Quantum Max Cut on a graph with 11 vertices and 14 edges

On 11 qubits, hᵢⱼ = (1 − SWAPᵢⱼ)/2 projects on a singlet. Bound the top eigenvalue λ of Σ hᵢⱼ over the 14 edges 1–2, 1–7, 2–3, 3–4, 4–5, 5–6, 5–8, 6–7, 6–11, 7–8, 8–9, 8–10, 9–10, 10–11.

Bounds are rounded outwards (lower ones down, upper ones up). Percentages come from the printed bounds, and the share of λ that the matching achieves is rounded down.

Any state's score bounds λ from below. A maximum cut, {1,3,5,7,9,11} | {2,4,6,8,10}, misses 1–7, 8–10, and scores 12/2 as a product state. Singlets on the matching 1–7, 3–4, 5–8, 6–11, 9–10 leave 1/4 on the other edges, and score 5 + 9/4 = 7.25.

From above, a star of d edges has Σh ≤ (d+1)/2, so the positive parts of 2⟨h⟩ − 1 form a fractional matching. Its dual, yᵢ + yⱼ ≥ 1 with y = 1/2 on every vertex, gives λ ≤ (14 + 5.5)/2 = 9.75.

Squares of Hermitian operators are nonnegative, and expand by h² = h and {hᵢⱼ, hᵢₖ} = (hᵢⱼ + hᵢₖ − hⱼₖ)/2. Images are under (1 4)(2 3)(5 7).
  (5 − 4h₁,₂ − 2h₁,₇)² = 25 − 20h₁,₂ − 12h₁,₇ − 4h₂,₇, weight 5, 2 images
  (4 − 3h₁,₂ − 2h₂,₃)² = 16 − 12h₁,₂ − 9h₂,₃ − 3h₁,₃, weight 17, 2 images
  (7 − 3h₁,₇ − 4(h₆,₇ + h₇,₈))² = 49 − 21h₁,₇ − 26(h₆,₇ + h₇,₈) − 6(h₁,₆ + h₁,₈) − 8h₆,₈, weight 12, 2 images
  (3 − 2(h₆,₁₁ + h₁₀,₁₁))² = 9 − 6(h₆,₁₁ + h₁₀,₁₁) − 2h₆,₁₀, weight 52
  (3 − 2(h₈,₉ + h₈,₁₀ + h₉,₁₀))² = 9 − 6(h₈,₉ + h₈,₁₀ + h₉,₁₀), weight 52
The weighted sum is ≥ 0, with constant 2×5×25 + 2×17×16 + 2×12×49 + 52×9 + 52×9 = 2906. Dropping non-edges, each coefficient of −h should reach 312:
  1–2, 3–4: 5×20 + 17×12 = 304, short by 8 each
  1–7, 4–5: 5×12 + 12×21 = 312
  2–3: 2×17×9 = 306, short by 6
  5–6, 6–7: 12×26 = 312
  5–8, 7–8: 12×26 = 312
  6–11: 52×6 = 312
  8–9: 52×6 = 312
  8–10: 52×6 = 312
  9–10: 52×6 = 312
  10–11: 52×6 = 312
Since h ≤ 1, λ ≤ (2906 + 22)/312 < 9.3847.

Diagonalization certifies 8.5045 ≤ λ ≤ 8.5046. Measured from the lower end, the stars are 15% off and these squares 10%. At level k of a hierarchy, a semidefinite program finds the best sum of squares of degree-k polynomials in Paulis or swaps:
  Pauli level 1 (34 moments): λ ≤ 11.9360, 40% off
  swap level 1 (556 moments, 0.1 s): λ ≤ 8.8221, 3.7% off
  Pauli level 2 (556 moments, 0.3 s): λ ≤ 8.6231, 1.4% off
  swap level 1 plus products of two edges (1515 moments, 2 s): λ ≤ 8.5104, 0.069% off

Uncertified ⟨h⟩ at swap level 1 (in brackets, the top eigenstate), for one edge of each symmetry class: 0.75 (0.91) on 1–2, 0.63 (0.44) on 1–7, 0.65 (0.44) on 2–3, 0.63 (0.66) on 5–6, 0.64 (0.68) on 5–8, 0.64 (0.55) on 6–11, 0.61 (0.53) on 8–9, 0.20 (0.16) on 8–10, 0.66 (0.70) on 9–10, 0.77 (0.77) on 10–11. The relaxation puts 17.681 on the 55 pairs within {1…11}, where a total spin ≥ 1/2 allows (11 − 1)(11 + 3)/8 = 17.5. That constraint alone gives 8.8089, closing 4% of the gap.

Total spin 11/2 scores 0. For each lower total spin S, the top eigenvalue, and its bound from swap level 1 with ⟨hS²⟩ = S(S+1)⟨h⟩ imposed:
  S = 9/2, irrep [10,1], dimension 11 − 1 = 10: 2.848; bound 2.851
  S = 7/2, irrep [9,2], dimension 55 − 11 = 44: 4.809; bound 5.096
  S = 5/2, irrep [8,3], dimension 165 − 55 = 110: 6.517; bound 6.942
  S = 3/2, irrep [7,4], dimension 330 − 165 = 165: 7.820; bound 8.191
  S = 1/2, irrep [6,5], dimension 462 − 330 = 132: 8.505; bound 8.798
Only S = 1/2 has a bound reaching λ.

By the printed squares alone, the matching achieves 7.25/9.3847 ≥ 77.2% of λ. With an integral matching the star formula would read (14 + 5)/2 = 9.5, and the squares prove that too.